A wire network of four cells at flux 2/5 per square

1 · ·
2 2 3
4 · ·

Equal digits mark the unit squares of one cell, and thin wires follow the cells' outlines. With f = 2/5 flux quanta per square, bound the lowest eigenvalue λ of (−i d/ds − a)², where a is the vector potential along a wire and junctions are Kirchhoff. In a superconductor, λ sets the Little–Parks shift of Tc.

Bounds are rounded outwards (lower ones down, upper ones up). Percentages come from the printed bounds.

From the picture's lower left corner, the junctions are at A(0, 2), B(1, 2), C(2, 2), D(0, 1), E(1, 1), F(2, 1). A ring of length P whose flux is δ from an integer costs at least (2πδ/P)². Share out each wire's kinetic energy among rings:

cells enclosed | wires | P | flux | level | share | share×level ≥
1 | AB AB′ | 4 | 2/5 | π²/25 | 1/4 | 0.0986
3 | CF CF′ | 4 | 2/5 | π²/25 | 1/4 | 0.0986
4 | DE DE′ | 4 | 2/5 | π²/25 | 1/4 | 0.0986
1, 2, 3 | AB′ AD BC CF′ DE EF | 10 | 8/5 | 4π²/625 | 1/4 | 0.0157
1, 2, 4 | AB′ AD BC CF DE′ EF | 10 | 8/5 | 4π²/625 | 1/2 | 0.0315
2, 3, 4 | AB AD BC CF′ DE′ EF | 10 | 8/5 | 4π²/625 | 1/4 | 0.0157

No wire's shares may exceed 1 in all, and each wire collects share×level from every ring through it. The phase θ is for later.

wire | cells beside it | ℓ | θ = 2πf∫x dy | share used | cost per probability
AB | 1, 2 | 1 | 0 | 1/2 | 0.0986 + 0.0157 = 0.1143
AB′ | 1 | 3 | −4π/5 | 1 | 0.0986 + 0.0157 + 0.0315 = 0.1458
AD | 2 | 1 | 0 | 1 | 0.0157 + 0.0315 + 0.0157 = 0.0629
BC | 2 | 1 | 0 | 1 | 0.0157 + 0.0315 + 0.0157 = 0.0629
CF | 2, 3 | 1 | −8π/5 | 3/4 | 0.0986 + 0.0315 = 0.1301
CF′ | 3 | 3 | −12π/5 | 3/4 | 0.0986 + 0.0157 + 0.0157 = 0.1300
DE | 2, 4 | 1 | 0 | 1/2 | 0.0986 + 0.0157 = 0.1143
DE′ | 4 | 3 | 4π/5 | 1 | 0.0986 + 0.0315 + 0.0157 = 0.1458
EF | 2 | 1 | 0 | 1 | 0.0157 + 0.0315 + 0.0157 = 0.0629

The cheapest wire bounds the whole, so λ ≥ 0.0629, set by AD, BC and EF. From above, London's trial state has constant modulus. If its phase winds (0, 1, 0, 0) times around the cells, its loop currents 2πj obey Kirchhoff's equations, with lengths as resistances and winding − flux as the source:

4j₁ − j₂ = −2/5
−j₁ + 6j₂ − j₃ − j₄ = 1 − 4/5
−j₂ + 4j₃ = −2/5
−j₂ + 4j₄ = −2/5

Thus j = (−11, −2, −11, −11)/105, and Σj×(right side) = 64/525. Times 4π², over the total length 15, this gives λ ≤ 0.3209. The windings (0, 1, 0, 1) give the next-lowest value, 0.4588.

Solving on each wire gives an exact count. The levels below k² number Σ⌊kℓ/π⌋ plus the negative pivots of the Hermitian matrix with diagonal Σ cot kℓ and off-diagonals −Σexp(iθ)/sin kℓ.

Here every kℓ is below π, so only the pivots count.

k | pivots, A to F | count
0.5551 | 3.13, 2.64, 1.77, 1.60, 2.18, 0.00090 | 0
0.5552 | 3.13, 2.64, 1.77, 1.60, 2.18, −0.0017 | 1

The count gives 0.30813 ≤ λ ≤ 0.30825. The rings reach 20% of that upper bound, and London's exceeds it by 4.1%.

The three methods at this and other fields:

flux f | rings' bound, best shares | λ | London's bound | windings
1/20 | 0.0104 | 0.0144 to 0.0145 | 0.0145 | (0, 0, 0, 0)
1/10 | 0.0416 | 0.0575 to 0.0576 | 0.0577 | (0, 0, 0, 0)
1/5 | 0.0740 | 0.167 to 0.168 | 0.181 | (0, 1, 0, 0)
3/10 | 0.128 | 0.191 to 0.192 | 0.194 | (0, 1, 0, 0)
2/5 | 0.0631 | 0.30813 to 0.30825 | 0.321 | (0, 1, 0, 0)
1/2 | 0.154 | 0.424 to 0.425 | 0.502 | (0, 1, 0, 1)